The curvature of the energy in N for the spin-1/2 XXZ model on a graph of six sites and eight bonds

The bonds ⟨ij⟩ are 1–2, 1–3, 2–4, 3–4, 3–5, 3–6, 4–5, 4–6. H = Σ J [Δ SᵢᶻSⱼᶻ − SᵢˣSⱼˣ − SᵢʸSⱼʸ], in the sector whose total Sᶻ is N below its maximum. With E(N) the lowest eigenvalue, is G = E(N + 1) + E(N − 1) − 2E(N) positive?
  (a) N = 3; J = 4; Δ = 1/2
  (b) N = 3; J = 4; Δ = 1

Bounds are rounded outwards (lower ones down, upper ones up). Percentages come from the rounded numbers as printed.

(a) Take N = 2. No off-diagonal element is positive, so by Perron–Frobenius some ground state is nonnegative and has every symmetry. Up to the site permutations (5 6) and (1 2)(3 4), the amplitudes (with their weights) are ψ₁ on ↓↓↑↑↑↑ (1), ψ₂ on ↓↑↓↑↑↑ (2), ψ₃ on ↓↑↑↓↑↑ (2), ψ₄ on ↓↑↑↑↓↑ (4), ψ₅ on ↑↑↓↓↑↑ (1), ψ₆ on ↑↑↓↑↓↑ (4), ψ₇ on ↑↑↑↑↓↓ (1). The weight w counts the configurations that share an amplitude. H is symmetric for the squared norm Σ wψ², and ⟨H⟩ = Σ wψ(Hψ)/Σ wψ². On the amplitudes, H acts as
  (Hψ)₁ = 2ψ₁ − 4ψ₃
  (Hψ)₂ = −4ψ₃ − 4ψ₄
  (Hψ)₃ = −2ψ₁ − 4ψ₂ − 2ψ₃ − 4ψ₄ − 2ψ₅
  (Hψ)₄ = −2ψ₂ − 2ψ₃ − 2ψ₄ − 2ψ₆
  (Hψ)₅ = −4ψ₃ − 2ψ₅ − 8ψ₆
  (Hψ)₆ = −2ψ₄ − 2ψ₅ − 2ψ₆ − 2ψ₇
  (Hψ)₇ = −8ψ₆
For any positive ψ, the lowest level is a weighted average of the entry-by-entry ratios Hψ/ψ, as the overlap of ψ with that nonnegative ground state shows. So the least ratio is a lower bound (Barta), while ⟨H⟩ is an upper bound. ψ = (11, 21, 32, 18, 34, 17, 14) gives Hψ = (−106, −200, −310, −176, −332, −166, −136), with ratios of about −9.64, −9.52, −9.69, −9.78, −9.76, −9.76, −9.71. The least gives E(2) ≥ −88/9 ≥ −9.7778, and ⟨H⟩ = (−1166 − 8400 − 19840 − 12672 − 11288 − 11288 − 1904)/(121 + 882 + 2048 + 1296 + 1156 + 1156 + 196) ≤ −9.7094.

Take N = 3. The amplitudes (with their weights) are ψ₁ on ↓↓↓↑↑↑ (2), ψ₂ on ↓↓↑↑↓↑ (2), ψ₃ on ↓↑↓↓↑↑ (2), ψ₄ on ↓↑↓↑↓↑ (4), ψ₅ on ↓↑↑↓↓↑ (4), ψ₆ on ↓↑↑↑↓↓ (2), ψ₇ on ↑↑↓↓↓↑ (2), ψ₈ on ↑↑↓↑↓↓ (2). Now
  (Hψ)₁ = −2ψ₁ − 4ψ₂ − 2ψ₃
  (Hψ)₂ = −4ψ₁ − 4ψ₅
  (Hψ)₃ = −2ψ₁ − 4ψ₃ − 4ψ₄ − 4ψ₅
  (Hψ)₄ = −2ψ₃ − 4ψ₅ − 2ψ₆
  (Hψ)₅ = −2ψ₂ − 2ψ₃ − 4ψ₄ − 2ψ₅ − 2ψ₆ − 2ψ₇
  (Hψ)₆ = −4ψ₄ − 4ψ₅ − 4ψ₆ − 2ψ₈
  (Hψ)₇ = −4ψ₅ − 4ψ₈
  (Hψ)₈ = −2ψ₆ − 4ψ₇ − 2ψ₈
ψ = (15, 17, 35, 24, 33, 35, 17, 15) gives Hψ = (−168, −192, −398, −272, −370, −398, −192, −168), with ratios of about −11.2, −11.29, −11.37, −11.33, −11.21, −11.37, −11.29, −11.2. The least gives E(3) ≥ −398/35 ≥ −11.3715, and ⟨H⟩ = (−5040 − 6528 − 27860 − 26112 − 48840 − 27860 − 6528 − 5040)/(450 + 578 + 2450 + 2304 + 4356 + 2450 + 578 + 450) = −9613/851 ≤ −11.2961.

Take N = 4. The amplitudes (with their weights) are ψ₁ on ↓↓↓↓↑↑ (1), ψ₂ on ↓↓↓↑↓↑ (4), ψ₃ on ↓↓↑↑↓↓ (1), ψ₄ on ↓↑↓↓↓↑ (4), ψ₅ on ↓↑↓↑↓↓ (2), ψ₆ on ↓↑↑↓↓↓ (2), ψ₇ on ↑↑↓↓↓↓ (1). Now
  (Hψ)₁ = −8ψ₂
  (Hψ)₂ = −2ψ₁ − 2ψ₂ − 2ψ₃ − 2ψ₄
  (Hψ)₃ = −8ψ₂ − 2ψ₃ − 4ψ₆
  (Hψ)₄ = −2ψ₂ − 2ψ₄ − 2ψ₅ − 2ψ₆
  (Hψ)₅ = −4ψ₄ − 4ψ₆
  (Hψ)₆ = −2ψ₃ − 4ψ₄ − 4ψ₅ − 2ψ₆ − 2ψ₇
  (Hψ)₇ = −4ψ₆ + 2ψ₇
ψ = (14, 17, 34, 18, 21, 32, 11) gives Hψ = (−136, −166, −332, −176, −200, −310, −106), with ratios of about −9.71, −9.76, −9.76, −9.78, −9.52, −9.69, −9.64. The least gives E(4) ≥ −88/9 ≥ −9.7778, and ⟨H⟩ = (−1904 − 11288 − 11288 − 12672 − 8400 − 19840 − 1166)/(196 + 1156 + 1156 + 1296 + 882 + 2048 + 121) ≤ −9.7094.

Hence G ≥ −9.7778 − 9.7778 − 2·(−11.2961) = 3.0366 and G ≤ −9.7094 − 9.7094 − 2·(−11.3715) = 3.3242, a range of 9.1% of the uncertified numerical value 3.172. So G > 0, and at any chemical potential μ strictly between −1.5183 and 1.5183, E − μN is lower at N = 3 than at 2 or 4.

(b) Take N = 2. Up to the site permutations (5 6) and (1 2)(3 4), the amplitudes (with their weights) are ψ₁ on ↓↓↑↑↑↑ (1), ψ₂ on ↓↑↓↑↑↑ (2), ψ₃ on ↓↑↑↓↑↑ (2), ψ₄ on ↓↑↑↑↓↑ (4), ψ₅ on ↑↑↓↓↑↑ (1), ψ₆ on ↑↑↓↑↓↑ (4), ψ₇ on ↑↑↑↑↓↓ (1). Now
  (Hψ)₁ = 4ψ₁ − 4ψ₃
  (Hψ)₂ = −4ψ₃ − 4ψ₄
  (Hψ)₃ = −2ψ₁ − 4ψ₂ − 4ψ₃ − 4ψ₄ − 2ψ₅
  (Hψ)₄ = −2ψ₂ − 2ψ₃ − 2ψ₄ − 2ψ₆
  (Hψ)₅ = −4ψ₃ − 4ψ₅ − 8ψ₆
  (Hψ)₆ = −2ψ₄ − 2ψ₅ − 2ψ₆ − 2ψ₇
  (Hψ)₇ = −8ψ₆
ψ = (9, 18, 33, 15, 37, 15, 12) gives Hψ = (−96, −192, −356, −162, −400, −158, −120), with ratios of about −10.67, −10.67, −10.79, −10.8, −10.81, −10.53, −10. The least gives E(2) ≥ −400/37 ≥ −10.8109, and ⟨H⟩ = (−864 − 6912 − 23496 − 9720 − 14800 − 9480 − 1440)/(81 + 648 + 2178 + 900 + 1369 + 900 + 144) ≤ −10.7254.

Take N = 3. The amplitudes (with their weights) are ψ₁ on ↓↓↓↑↑↑ (2), ψ₂ on ↓↓↑↑↓↑ (2), ψ₃ on ↓↑↓↓↑↑ (2), ψ₄ on ↓↑↓↑↓↑ (4), ψ₅ on ↓↑↑↓↓↑ (4), ψ₆ on ↓↑↑↑↓↓ (2), ψ₇ on ↑↑↓↓↓↑ (2), ψ₈ on ↑↑↓↑↓↓ (2). Now
  (Hψ)₁ = −2ψ₁ − 4ψ₂ − 2ψ₃
  (Hψ)₂ = −4ψ₁ − 4ψ₅
  (Hψ)₃ = −2ψ₁ − 6ψ₃ − 4ψ₄ − 4ψ₅
  (Hψ)₄ = −2ψ₃ − 4ψ₅ − 2ψ₆
  (Hψ)₅ = −2ψ₂ − 2ψ₃ − 4ψ₄ − 4ψ₅ − 2ψ₆ − 2ψ₇
  (Hψ)₆ = −4ψ₄ − 4ψ₅ − 6ψ₆ − 2ψ₈
  (Hψ)₇ = −4ψ₅ − 4ψ₈
  (Hψ)₈ = −2ψ₆ − 4ψ₇ − 2ψ₈
ψ = (12, 14, 35, 21, 32, 35, 14, 12) gives Hψ = (−150, −176, −446, −268, −408, −446, −176, −150), with ratios of about −12.5, −12.57, −12.74, −12.76, −12.75, −12.74, −12.57, −12.5. The least gives E(3) ≥ −268/21 ≥ −12.7620, and ⟨H⟩ = (−3600 − 4928 − 31220 − 22512 − 52224 − 31220 − 4928 − 3600)/(288 + 392 + 2450 + 1764 + 4096 + 2450 + 392 + 288) ≤ −12.7254.

Take N = 4. The amplitudes (with their weights) are ψ₁ on ↓↓↓↓↑↑ (1), ψ₂ on ↓↓↓↑↓↑ (4), ψ₃ on ↓↓↑↑↓↓ (1), ψ₄ on ↓↑↓↓↓↑ (4), ψ₅ on ↓↑↓↑↓↓ (2), ψ₆ on ↓↑↑↓↓↓ (2), ψ₇ on ↑↑↓↓↓↓ (1). Now
  (Hψ)₁ = −8ψ₂
  (Hψ)₂ = −2ψ₁ − 2ψ₂ − 2ψ₃ − 2ψ₄
  (Hψ)₃ = −8ψ₂ − 4ψ₃ − 4ψ₆
  (Hψ)₄ = −2ψ₂ − 2ψ₄ − 2ψ₅ − 2ψ₆
  (Hψ)₅ = −4ψ₄ − 4ψ₆
  (Hψ)₆ = −2ψ₃ − 4ψ₄ − 4ψ₅ − 4ψ₆ − 2ψ₇
  (Hψ)₇ = −4ψ₆ + 4ψ₇
ψ = (12, 15, 37, 15, 18, 33, 9) gives Hψ = (−120, −158, −400, −162, −192, −356, −96), with ratios of about −10, −10.53, −10.81, −10.8, −10.67, −10.79, −10.67. The least gives E(4) ≥ −400/37 ≥ −10.8109, and ⟨H⟩ = (−1440 − 9480 − 14800 − 9720 − 6912 − 23496 − 864)/(144 + 900 + 1369 + 900 + 648 + 2178 + 81) ≤ −10.7254.

Hence G ≥ −10.8109 − 10.8109 − 2·(−12.7254) = 3.829 and G ≤ −10.7254 − 10.7254 − 2·(−12.762) = 4.0732, a range of 6.1% of the numerical value 3.995. So G > 0, and at any chemical potential μ strictly between −1.9145 and 1.9145, E − μN is lower at N = 3 than at 2 or 4.